How small can Md²⁸⁺ be?

The mendelevium ion Md²⁸⁺ has 73 electrons and a fixed nucleus, with H = Σᵢ(−½∇ᵢ² − 101/rᵢ) + W (continuum, nonrelativistic, atomic units), where W sums 1/rᵢⱼ over 2628 pairs. What do bounds on energies prove about ⟨Σrᵢ⟩, ⟨Σrᵢ²⟩ and ⟨Σ1/rᵢ²⟩ in an exact ground state, of energy E?

Bounds are rounded outwards (lower ones down, upper ones up), as are the two percentages that pin ⟨Σ1/rᵢ²⟩. The gap and percentages come from the printed numbers.

The Hartree–Fock determinant [Xe] 4f¹⁴ 5d⁵ ⁶S gives E ≤ −31717. So for an observable A and any number t, a lower bound L on H + tA gives, in the ground state, t⟨A⟩ ≥ L − E ≥ L + 31717. Smearing the 73 electrons to Gaussians of width s lowers their repulsion, and their difference from a screening charge (charges q shaped like exp(−r²/a²)) has a positive Coulomb energy. Dropping that square gives Onsager's inequality W ≥ Σᵢu(rᵢ) − D, with u(r) = maxₛ[Σq erf(r/√(a² + s²))/r − 1/(√(2π)s)] and D = ΣΣqq′/√(π(a² + a′²)). That leaves independent electrons, whose lowest levels we add up. At t = 0, (q, a) = (3.2, 0.019), (13.1, 0.068), (32.3, 0.2), (24.2, 0.46) gives D ≤ 10038.94 (the unrounded sum of self-energies near 215, 1007, 2081, 508 and cross terms near 670, 581, 190, 2260, 769, 1758). At a few radii, with one term for each Gaussian and the smeared electron's self-energy last, adding the terms as rounded:

r | best s | u(r) | screened charge 101 − ru
0.01 | 0.011 | 154 + 213 + 182 + 59 − 36 = 572 | 95.3
0.02 | 0.013 | 125 + 208 + 181 + 59 − 31 = 542 | 90.2
0.05 | 0.022 | 63.0 + 177.5 + 177.5 + 59.1 − 18.1 = 459.0 | 78.1
0.1 | 0.034 | 32.0 + 122.8 + 166.1 + 58.3 − 11.7 = 367.5 | 64.3
0.2 | 0.059 | 16.0 + 65.4 + 133.2 + 55.4 − 6.8 = 263.2 | 48.4
0.5 | 0.15 | 6.40 + 26.20 + 64.30 + 41.44 − 2.66 = 135.68 | 33.2
1 | 0.36 | 3.20 + 13.10 + 32.28 + 23.83 − 1.11 = 71.30 | 29.7

Lower bounds on the filled levels of −½∇² − 101/r + u are 1s² −4544.10, 2s² −833.49, 2p⁶ −811.92, 3s² −240.47, 3p⁶ −229.28, 3d¹⁰ −207.80, 4s² −85.35, 4p⁶ −79.89, 4d¹⁰ −69.51, 4f¹⁴ −55.03, 5s² −39.02, 5p⁶ −36.57, 5d⁵ −32.07, so E ≥ −22134.69 − 10038.94 ≥ −32174. That gap, 457 or 1.4% of the upper bound's size, gets divided by t, so t can't be small, while a large t distorts the atom.

The virial theorem puts the kinetic energy at T ≤ 32174. Hardy's inequality gives ⟨Σ1/rᵢ²⟩ ≤ 8T ≤ 257392. Filling oscillator shells, 2 × 1.5 + 6 × 2.5 + 12 × 3.5 + 20 × 4.5 + 30 × 5.5 + 3 × 6.5 = 334.5, gives ⟨Σrᵢ²⟩ ≥ 334.5²/2T ≥ 1.73. Filling hydrogenic ones gives ⟨Σ1/rᵢ⟩ ≤ 2√((2/2 + 8/8 + 18/18 + 32/32 + 13/50)T) ≤ 741, so ⟨Σrᵢ⟩ ≥ 73²/741 ≥ 7.1. Adding tA to the one-electron potential, and refitting the screening, gives, around the best t:

A | t | L | ⟨A⟩
Σ1/rᵢ² | −0.015 | −33051 | ≤ 88934
Σ1/rᵢ² | −0.03 | −34063 | ≤ 78200
Σ1/rᵢ² | −0.07 | −37874 | ≤ 87958
Σ1/rᵢ² | 0.02 | −31162 | ≥ 27750
Σ1/rᵢ² | 0.05 | −29891 | ≥ 36520
Σ1/rᵢ² | 0.1 | −28209 | ≥ 35080
Σrᵢ | 150 | −29418 | ≥ 15.3
Σrᵢ | 300 | −26967 | ≥ 15.8
Σrᵢ | 700 | −21365 | ≥ 14.7
Σrᵢ² | 150 | −31119 | ≥ 3.98
Σrᵢ² | 300 | −30282 | ≥ 4.78
Σrᵢ² | 700 | −28611 | ≥ 4.43

With the term 300r², (q, a) = (2.3, 0.016), (8.5, 0.051), (19.8, 0.13), (42.3, 0.28) gives D ≤ 11492.77 and, per electron, the lower bounds 1s² −4507.07, 2s² −799.47, 2p⁶ −777.47, 3s² −206.98, 3p⁶ −195.89, 3d¹⁰ −174.72, 4s² −40.14, 4p⁶ −35.11, 4d¹⁰ −26.00, 4f¹⁴ −14.74, 5s² 41.61, 5p⁶ 43.85, 5g⁵ 47.29, so H + tA ≥ −18788.93 − 11492.77 ≥ −30282. Hence ⟨Σrᵢ²⟩ ≥ (−30282 + 31717)/300 ≥ 4.78. Compared with t = 0, this filling has 5 more in 5g, with 5 fewer in 5d.

With the term 300r, (q, a) = (2.6, 0.017), (10.6, 0.057), (29.8, 0.16), (30, 0.3) gives D ≤ 11955.74 and, per electron, the lower bounds 1s² −4488.20, 2s² −769.53, 2p⁶ −749.61, 3s² −161.44, 3p⁶ −151.75, 3d¹⁰ −133.71, 4s² 21.06, 4p⁶ 25.43, 4d¹⁰ 33.11, 4f¹⁴ 42.02, 5s² 109.54, 5p⁶ 111.42, 5d⁵ 114.20, so H + tA ≥ −15010.92 − 11955.74 ≥ −26967. Hence ⟨Σrᵢ⟩ ≥ (−26967 + 31717)/300 ≥ 15.8.

The term −0.03/r² lowers the effective l of s states to √(¼ − 0.06) − ½ = −0.064. Then (q, a) = (3, 0.017), (12.5, 0.064), (31.1, 0.19), (26.1, 0.44) gives D ≤ 10152.17 and, per electron, the lower bounds 1s² −5250.50, 2s² −907.86, 2p⁶ −831.20, 3s² −257.42, 3p⁶ −233.28, 3d¹⁰ −209.33, 4s² −90.13, 4p⁶ −80.95, 4d¹⁰ −69.85, 4f¹⁴ −55.05, 5s² −40.58, 5p⁶ −36.93, 5d⁵ −32.19, so H + tA ≥ −23910.59 − 10152.17 ≥ −34063. Hence ⟨Σ1/rᵢ²⟩ ≤ (−34063 + 31717)/(−0.03) ≤ 78200.

For comparison, per electron in the determinant's (not canonical) orbitals:

subshell | ⟨1/r²⟩ | ⟨r⟩ | ⟨r²⟩
1s | 20213 | 0.0150 | 0.000299
2s | 2311 | 0.0624 | 0.00455
2p | 772 | 0.0525 | 0.00333
3s | 553 | 0.154 | 0.0270
3p | 185 | 0.146 | 0.0245
3d | 109 | 0.126 | 0.0183
4s | 159 | 0.321 | 0.116
4p | 53.1 | 0.319 | 0.115
4d | 30.3 | 0.311 | 0.111
4f | 19.3 | 0.290 | 0.0971
5s | 50.1 | 0.611 | 0.415
5p | 16.8 | 0.623 | 0.433
5d | 9.31 | 0.647 | 0.469
sum over all 73 | 54443 | 20.8 | 9.58

So ⟨Σ1/rᵢ²⟩, of which 1s supplies 74%, is pinned between 67% and 144% of the determinant's value. The bound on ⟨Σrᵢ⟩ reaches 76% (from T alone, 34%), and that on ⟨Σrᵢ²⟩, of which 5p supplies 27%, reaches 50% (from T alone, 18%). Neither gets an upper bound, since for t < 0 the energy is unbounded below.